A donor with mass ratio 2: finding a lower bound with a short, complete proof

An electron moves at distance r from a charge 1 fixed at the origin, and at distance ρ from the z axis. Its mass is 2 along z and 1 across, so throughout, the z terms of ∇² and of products of gradients are divided by 2. E is the ground-state energy. In the crystal's effective atomic units
  H = −∇²/2 + V, with V = −1/r.
A large variational calculation gives a computed E, which guides the searches but is not used in the proofs. The task is to prove a lower bound without a basis set, and to find an upper bound.

The configurations are 0 ≤ ρ ≤ r. The lowest state is unique and has no nodes, so it is a function of r and ρ. With Δ = ∇²,
  |∇r|² = 1/2 + ρ²/(2r²), |∇ρ|² = 1, ∇r·∇ρ = ρ/r, Δr = 2/r − ρ²/(2r³), Δρ = 1/ρ.

The local energy of φ = exp(−S) is
  W = Hφ/φ = V + ΔS/2 − |∇S|²/2.
For any state ψ of this form, integration by parts gives ⟨ψ|H − W|ψ⟩ = ∫|∇ψ − ψ∇φ/φ|²/2 ≥ 0, so E ≥ inf W (Barta's inequality). Here S must be finite inside the region. It may have cusps, but no kink across a surface, which would add a delta function to W. To be checked by hand, the proof must be short, so allow at most 15 terms in the numerator of W minus a constant, as one fraction in r and ρ. Limits are for ε → 0⁺. Proved bounds are rounded outwards, the window comes from the printed bounds, and its percentage is rounded up.

A beam search adds simple terms to S one at a time, within that limit, with constants sized from the variational calculation. At each step it keeps up to three forms of S, judged by their gap to the computed E and the length of the numerator, and in all it tries about 35. The steps below retrace the winning form, and show in hindsight that all but the last fall short of the final bound. Each new term is compared with others that are picked afterwards, from those that do clearly worse, or from the best few of those that are too long for the search.

Start with S = αr, for which
  W = (α − 1)/r − αρ²/(4r³) − α²/4 − α²ρ²/(4r²).
A search over simple configurations finds a few that bound inf W from above.
  At r = ε, ρ = ε (at the origin, perpendicular to the axis), εW tends to C₁ = 3α/4 − 1, which must not be negative.
  At r = 1/ε, ρ = 1/ε (far away, perpendicular to the axis), W tends to W₁ = −α²/2.
So inf W ≤ W₁ + 2C₁ = −α²/2 + 3α/2 − 2 = −7/8 − (2α − 3)²/8. Whatever the coefficients, that is at most −0.87.

Some candidates for a term βf, with all the coefficients optimized (computed):
  f | terms in the numerator | best β | inf W
  ρ⁴/(0.5 + r)³ | 35 | no gain (meaning under about 1% of what is left to gain)
  r² | 8 | no gain
  ρ²/r | 7 | −0.20 | −0.720
  ln(0.5 + ρ) | 13 | no gain
  ρ³/r² | 12 | −0.13 | −0.725
The winning form has f = ρ²/r, for which Δf = 4/r − 5ρ²/r³ + 3ρ⁴/(2r⁵), so that S = αr + βρ²/r and
  W = (α + 2β − 1)/r − (α + 10β)ρ²/(4r³) + 3βρ⁴/(4r⁵) − 2β²ρ²/r² − (α − βρ²/r²)²/4 − ρ²(α − βρ²/r²)²/(4r²) − 2βρ²(α − βρ²/r²)/r².
A search over simple configurations finds a few that bound inf W from above.
  At r = ε, ρ = 0 (at the origin, along the axis), εW tends to C₁ = α + 2β − 1, which must not be negative.
  At r = ε, ρ = ε (at the origin, perpendicular to the axis), εW tends to C₂ = 3α/4 + β/4 − 1, which must not be negative.
  At r = 1/ε, ρ = 1/ε (far away, perpendicular to the axis), W tends to W₁ = −α²/2 − αβ − β²/2.
So inf W ≤ W₁ + C₁/2 + C₂ = −α²/2 − αβ − β²/2 + 5α/4 + 5β/4 − 3/2 = −23/32 − (4α + 4β − 5)²/32. Whatever the coefficients, that is at most −0.718.

Some candidates for a term γf, with all the coefficients optimized (computed):
  f | terms in the numerator | best γ | inf W
  ρ⁴/r³ | 10 | −0.025 | −0.690
  ρ⁴/(0.5 + r)³ | 45 | −0.15 | −0.666
  ln(0.5 + r) | 15 | 0.066 | −0.700
  r² | 12 | no gain
The winning form has f = ρ⁴/r³, for which Δf = 16ρ²/r³ − 24ρ⁴/r⁵ + 15ρ⁶/(2r⁷), so that S = αr + βρ²/r + γρ⁴/r³.
The optimum has α ≈ 1.39, β ≈ −0.188 and γ ≈ −0.0251. To leave room to round the coefficients, aim for E ≥ −0.7.

Round the coefficients to fractions one at a time, optimizing the rest again. Repeat with larger denominators, and keep the shortest proof found. With S = 139r/100 − 9ρ²/(50r) − 3ρ⁴/(100r³),
  ∂S/∂r = 139/100 + 9ρ²/(50r²) + 9ρ⁴/(100r⁴)
  ∂S/∂ρ = −9ρ/(25r) − 3ρ³/(25r³)
  ΔS = 103/(50r) − 11ρ²/(40r³) + 9ρ⁴/(20r⁵) − 9ρ⁶/(40r⁷)
Multiply W + 0.7 by D = 40000r¹⁰, which is positive, one part at a time:
  D(V + 0.7) = 28000r¹⁰ − 40000r⁹
  DΔS/2 = 41200r⁹ − 5500r⁷ρ² + 9000r⁵ρ⁴ − 4500r³ρ⁶
  D|∇S|²/2 = (139r⁴ + 18r²ρ² + 9ρ⁴)²(r² + ρ²) − 48r²ρ²(139r⁴ + 18r²ρ² + 9ρ⁴)(3r² + ρ²) + 288r⁴ρ²(3r² + ρ²)²
    = 19321r¹⁰ + 6901r⁸ρ² + 294r⁶ρ⁴ + 1278r⁴ρ⁶ − 27r²ρ⁸ + 81ρ¹⁰
  N = D(W + 0.7) = 1200r⁹ − 5500r⁷ρ² + 9000r⁵ρ⁴ − 4500r³ρ⁶ + 8679r¹⁰ − 6901r⁸ρ² − 294r⁶ρ⁴ − 1278r⁴ρ⁶ + 27r²ρ⁸ − 81ρ¹⁰
Put ρ = rv, with r ≥ 0 and 0 ≤ v ≤ 1. Then
  N = 1200r⁹ + 8679r¹⁰ − 5500r⁹v² − 6901r¹⁰v² + 9000r⁹v⁴ − 294r¹⁰v⁴ − 4500r⁹v⁶ − 1278r¹⁰v⁶ + 27r¹⁰v⁸ − 81r¹⁰v¹⁰
Rounding each coefficient down gives N ≥ Q, where
  Q = r⁹Q₁
  Q₁ = 1200 + 8670r − 5500v² − 6910rv² + 9000v⁴ − 294rv⁴ − 4500v⁶ − 1280rv⁶ + 27rv⁸ − 81rv¹⁰
    = 1075(1 − 2v²)²(1 − v²) + 5(1 − v²)(25 + 1457r + 75rv² + 40v⁴) + r(1 − v⁶)(1280 + 81v⁴) + 105r + 200v⁴ + 27rv⁸
In the final forms, every term is a product of squares and of factors that are nonnegative in the allowed ranges, so W ≥ −0.7 everywhere, and E ≥ −0.7.

For an upper bound, try ψ = P exp(−S), with S = αr and P a polynomial. With the parameters optimized (computed), a constant polynomial gives −0.6000.
For one more term in it, eight candidates are tried. The best, and a few of those that do clearly worse, would give:
  r²: −0.6000
  r⁴: −0.6000
  ρ²: −0.6133
Keep ρ².
The other seven are tried for the next term, and are listed in the same way:
  rρ²: −0.6166
  r⁴: −0.6150
  ρ⁴: −0.6145
  r² − ρ²: −0.6151
  r: −0.6183
Keep r.

Take S = 7r/4 and P = 5 + 2ρ² + 2r. By the variational principle E ≤ ⟨WP² + |∇P|²/2⟩/⟨P²⟩, where ⟨X⟩ is the mean of X with weight exp(−2S). Here
  W = V + ΔS/2 − |∇S|²/2 = 3/(4r) − 7ρ²/(16r³) − 49/64 − 49ρ²/(64r²)
  P² = 25 + 20r + 4r² + 20ρ² + 8rρ² + 4ρ⁴
  |∇P|²/2 = 1 + ρ²/r² + 8ρ²/r + 8ρ²
Averaged over directions, ρ² → 2r²/3, ρ⁴ → 8r⁴/15 and ρ⁶ → 16r⁶/35. The radial integral has the weight r², with r from 0 to ∞. Every integrand is then a polynomial times an exponential, and ∫rⁿ exp(−kr) = n!/kⁿ⁺¹.
With the exact means, ⟨P²⟩ ≈ 71.704 and ⟨WP² + |∇P|²/2⟩ ≈ −44.305, which proves E ≤ −0.6178.

Together, −0.7 ≤ E ≤ −0.6178, a window of 0.0822. The continuum starts at 0, so the state is bound, and the window is at most 14% of its binding energy.